Stability against breakup of charges (+2, −1, +1, −1, −1) of masses (5, 2, 1.5, 1.5, 1)

Five point charges move in continuous three-dimensional space, with H = Σ pᵢ²/2mᵢ + Σᵢ<ⱼ qᵢqⱼ/rᵢⱼ and ħ = 1. Particles 1 to 5 have charges +2, −1, +1, −1, −1 and masses 5, 2, 1.5, 1.5, 1. E is the bottom of the spectrum, at zero total momentum. Labels such as 12 name groups of particles. Is there a bound state, and by how much?

All bounds are rounded outwards (lower ones down, upper ones up). Percentages come from the printed numbers and, except the first trial function's, are rounded down.

By the HVZ theorem the continuum starts at the lowest breakup into two fragments. A trial energy proves binding only against lower bounds on those. A fragment with no attraction counts as 0, and a pair with attraction −g/r and ν = 1/mᵢ + 1/mⱼ has −g²/(2ν). Triples are bounded below by a verified local energy (Barta) or by their pairs, and quadruples by a splitting into triples. Upper bounds come from Gaussians or from their own breakups. Rounded outwards:
12: g = 2, ν = 0.7, energy [−2.857143, −2.857142]
14: g = 2, ν = 13/15, energy [−2.307693, −2.307692]
15: g = 2, ν = 1.2, energy [−1.666667, −1.666666]
23: g = 1, ν = 7/6, energy [−0.428572, −0.428571]
34: g = 1, ν = 4/3, energy −0.375
35: g = 1, ν = 5/3, energy −0.3
123: [−2.861680, −2.857142], not shown to be below its pair 12
124: [−3.772040, −3.763367], at least 31% below its pair 12
125: [−3.421560, −3.410701], at least 19% below its pair 12
134: [−2.311140, −2.307692], not shown to be below its pair 14
135: [−1.669300, −1.666666], not shown to be below its pair 15
145: [−2.925420, −2.919967], at least 26% below its pair 14
234: [−0.434185, −0.430891], at least 0.54% below its pair 23
235: [−0.429330, −0.428571], not shown to be below its pair 23
345: [−0.376175, −0.375000], not shown to be below its pair 34
1234: [−3.808841, −3.763382]
1235: [−3.449521, −3.410701]
1245: [−3.838891, −3.763367]
1345: [−2.959266, −2.919990]
2345: [−0.554128, −0.430891]

The breakups are:
fragments | their charges | energy
124 + 35 | 0, 0 | [−4.072040, −4.063367]
125 + 34 | 0, 0 | [−3.796560, −3.785701]
1234 + 5 | +1, −1 | [−3.808841, −3.763382]
1245 + 3 | −1, +1 | [−3.838891, −3.763367]
1235 + 4 | +1, −1 | [−3.449521, −3.410701]
145 + 23 | 0, 0 | [−3.353992, −3.348538]
345 + 12 | −1, +1 | [−3.233318, −3.232142]
1345 + 2 | +1, −1 | [−2.959266, −2.919990]
123 + 45 | +2, −2 | [−2.861680, −2.857142]
235 + 14 | −1, +1 | [−2.737023, −2.736263]
134 + 25 | +2, −2 | [−2.311140, −2.307692]
234 + 15 | −1, +1 | [−2.100852, −2.097557]
135 + 24 | +2, −2 | [−1.669300, −1.666666]
2345 + 1 | −2, +2 | [−0.554128, −0.430891]
245 + 13 | −3, +3 | 0
The lowest is 124 + 35.

A first trial function is exp(−Σ aᵢⱼrᵢⱼ²), with a₁₂ = 2.0, a₁₄ = 0.69, a₁₅ = 0.0053, a₂₃ = 0.0015, a₃₄ = 0.0012, a₃₅ = 0.10 and the rest zero. Its kinetic energy is (3/2)Σaν ≈ (3/2)(2.0 × 0.7 + 0.69 × 13/15 + 0.0053 × 1.2 + 0.0015 × 7/6 + 0.0012 × 4/3 + 0.10 × 5/3) ≈ 3.26. Each ⟨1/r⟩ is √(8/(πΩ)), where Ω is the pair's resistance in a network of conductances aᵢⱼ: Ω₁₂ = 0.4997, Ω₁₃ = 129.4, Ω₁₄ = 1.447, Ω₁₅ = 126.2, Ω₂₃ = 129.7, Ω₂₄ = 1.947, Ω₂₅ = 126.5, Ω₃₄ = 130.4, Ω₃₅ = 9.824, Ω₄₅ = 127.2. The potential energy is −2 × 2.257 + 2 × 0.1403 − 2 × 1.327 − 2 × 0.1420 − 0.1401 + 1.144 + 0.1419 − 0.1397 − 0.5091 + 0.1415 ≈ −6.53. The total, about −3.27, is 20% short of −4.072040.

Sums of such Gaussians, with every aᵢⱼ locally optimized as a random search adds terms, under a growing cap on their widths, give in ball arithmetic the upper bounds U. Margins are relative, and rounded down.
Gaussians | U | margin below −4.072040 | below −4.063367 (no proof) | seconds
1 | −3.2813 | −19.5% | −19.3% | 0.06
4 | −3.9086 | −4.02% | −3.81% | 0.3
12 | −4.0317 | −0.991% | −0.780% | 1.1
35 | −4.060523 | −0.283% | −0.0700% | 2.6
100 | −4.063303 | −0.215% | −0.00158% | 6.6
300 | −4.063430 | −0.212% | 0.00155% | 33

The best U is 6.3×10⁻⁵ below the fragments' own upper bound, but two upper bounds prove nothing. Binding stays unproved until 124 + 35 can be shown to lie above −4.063430. A separate splitting of H into triples gives E ≥ −4.568, so the binding energy is at most 0.505.

In the last trial state (⟨1/r⟩ is rounded so as to raise the energy, and ⟨r⟩ is uncertified):
pairs | qᵢqⱼ | ⟨1/r⟩ | ⟨r⟩ | ⟨r⟩ of the pair alone
12 | −2 | 2.5767 | 0.602 | 0.525
13 | +2 | 0.0043838 | 290 | –
14 | −2 | 1.8006 | 0.878 | 0.650
15 | −2 | 0.0043837 | 290 | 0.900
23 | −1 | 0.0043837 | 290 | 1.75
24 | +1 | 1.2280 | 1.10 | –
25 | +1 | 0.0043838 | 290 | –
34 | −1 | 0.0043837 | 290 | 2.00
35 | −1 | 0.59999 | 2.50 | 2.50
45 | +1 | 0.0043838 | 290 | –